The dipole moment μ_z of silabenzene from density matrices under an energy cap

Silabenzene, C₅H₆Si, is the planar ring SiH–CH–CH–CH–CH–CH, numbered 1 to 6 in that order. The ring atoms lie on a circle in the yz plane, with z pointing from its centre to Si1 and numbers increasing from +z towards +y, and outside bonds are radial. Its bonds, and their symmetric copies, are Si1–C2 = 1.77, C2–C3 = 1.40, C3–C4 = 1.40, Si–H = 1.48 and C–H = 1.09 Å. Ĥ is the Coulomb Hamiltonian of 6 π electrons (44 more are frozen) in 6 orbitals: π₁² π₂² π₃² of Hartree–Fock (RHF) in cc-pVDZ, and the 3 virtual π combinations closest to the STO-3G space. Its rounded integrals define a finite-basis problem, not the continuum one. Energies are in mEh, with totals counted from E(RHF) = −481.729 Eh. The Fock levels are π₁ −470 (25% on C4), π₂ −344 (28% each on C2 and C6), π₃ −280 (33% on Si1), π₄ 207 (52% on Si1), π₅ 238 (28% each on C3 and C5) and π₆ 434 (25% on C4). Percentages are uncertified weights of orbitals on atoms and, below, of vectors in excitations i → a of the RHF determinant (only the largest are listed).

ψ is the lowest of 95 ¹A₁ states (in C₂v), and A is the dipole moment μ_z, Σqz over all charges q, about the centre of nuclear charge (in D). Operators are projected on these states. Enclose ⟨A⟩ in ψ by semidefinite programs over the 204 elements of the one- and two-electron density matrices, given the electron number N, the spin S and an upper bound U on the energy. Bounds are rounded outwards. Widths are taken from the printed bounds; other table entries, intermediate steps and diagnostics use unrounded values.

The one-electron matrix of A has the rounded eigenvalues −6.54, −1.9, −1.8, 4.81, 4.93, 7.97, and the frozen electrons add −8.04. Filling the unrounded ones from either end with 3 pairs gives A₋ = −28.6 ≤ A ≤ A₊ = 27.4. Shell by shell, RHF gives −8.043 (frozen electrons) + 2×3.191 (π₁) + 2×1.061 (π₂) + 2×0.041 (π₃) ≈ 0.54. Every state has ⟨O†O⟩ ≥ 0 for O ~ aa (D), a†a† (Q) and a†a (G), and ⟨O†O + OO†⟩ ≥ 0 for aaa (T1) and a†aa (T2). For O ~ a†a that keep its spin and spatial symmetry, the eigenstate ψ also obeys 7 Brillouin equations ⟨[Ĥ, O]⟩ = 0 (B) and, being the lowest, stability, ⟨[O†, [Ĥ, O]]⟩ ≥ 0 (St). So ⟨A⟩ lies between the extremes of A over all density matrices that pass these tests and have ⟨Ĥ⟩ ≤ U; no gap is needed. With U = −58.04, from full CI, verified dual solutions give these intervals, whose widths are in units of 0.152, the distance from RHF's 0.543 to the uncertified true 0.391:
conditions | largest block | seconds | energy ≥ | ⟨A⟩ | width
D and occupations ≤ 2 | 13 | 0.10 | −987 | [−19.5, 20.5] | 260
DQ | 13 | 0.12 | −270 | [−5.7, 5.9] | 76
DQG | 20 | 0.26 | −69 | [−1.6, 2.4] | 26
DQG + B | 20 | 0.26 | −69 | [−0.4, 1.2] | 11
DQG + T1 + T2 | 112 | 4.1 | −58.35 | [0.05, 0.73] | 4.5
DQG + T1 + T2 + B | 112 | 3.9 | −58.35 | [0.28, 0.50] | 1.4

B removes 60% of the DQG width. It cannot raise the energy bound, since the relaxed set is closed under orbital rotations. T1 and T2 take the distance from that bound to U from 10.96 to 0.31, for which a square-root law predicts a width of 4×√(0.31/10.96) ≈ 0.67; it is 0.68. Keeping occupations between 0 and 2, DQG + B gives [−0.7, 1.4] without D, [−0.6, 1.4] without Q and [−4.6, 4.2] without G.

On states of this N and S, with the squares O†O sorted by O's spin, the DQG certificates read, with rounded multipliers, A + 1.6 ⪰ 0.0951(U − Ĥ) + squares, whose mean in ψ includes 44% from singlet G, 29% from triplet G and 12% from singlet D; and 2.4 − A ⪰ 0.0961(U − Ĥ) + squares, whose mean in ψ includes 43% from singlet G, 28% from triplet G and 14% from singlet D. DQG's extreme one-electron density matrices (uncertified) differ most in:
element | of A | at the minimum | in ψ | at the maximum
π₃–π₄ | 3.81 | −0.181 | −0.033 | 0.129
π₂–π₅ | 3.28 | −0.078 | 0.025 | 0.115
π₃–π₆ | 0.75 | −0.007 | −0.003 | 0.021
π₄ | −1.82 | 0.104 | 0.069 | 0.076
The minimum has |⟨[Ĥ, O]⟩| = 150 for the rotation of π₃ into π₄, and a violated doublet T2 condition, led by a†(π₄) a(π₆) a(π₂). The maximum has |⟨[Ĥ, O]⟩| = 140 for the rotation of π₃ into π₄, and a violated doublet T2 condition, led by a†(π₂) a(π₂) a(π₅).

Looser caps give these intervals, beside the extremes over genuine states under the same cap:
cap U | all ¹A₁ states (uncertified) | DQG | DQG + B | DQG + B + St
none | – | [−28.6, 27.4] | [−24.9, 24.7] | [−12.9, 12.1]
0 (RHF) | [−4.3, 5.1] | [−4.7, 5.5] | [−1.8, 2.7] | [−1.8, 2.7]
−54.6 (CISD) | [−0.7, 1.5] | [−1.9, 2.7] | [−0.5, 1.3] | [−0.5, 1.3]
−58.04 (full CI) | [0.33, 0.45] | [−1.6, 2.4] | [−0.4, 1.2] | [−0.4, 1.2]

Under the RHF and CISD caps, DQG + B gives a narrower interval than perfect knowledge of which density matrices belong to states would. With no cap, B and St leave 45% of DQG's interval, and B alone 89%. The RHF value, 0.543, is first excluded by DQG + T1 + T2 + B, and that proves that correlation in this space lowers ⟨A⟩ by 0.04 to 0.27 D. ⟨A⟩ is positive, as DQG + T1 + T2 is the first to prove.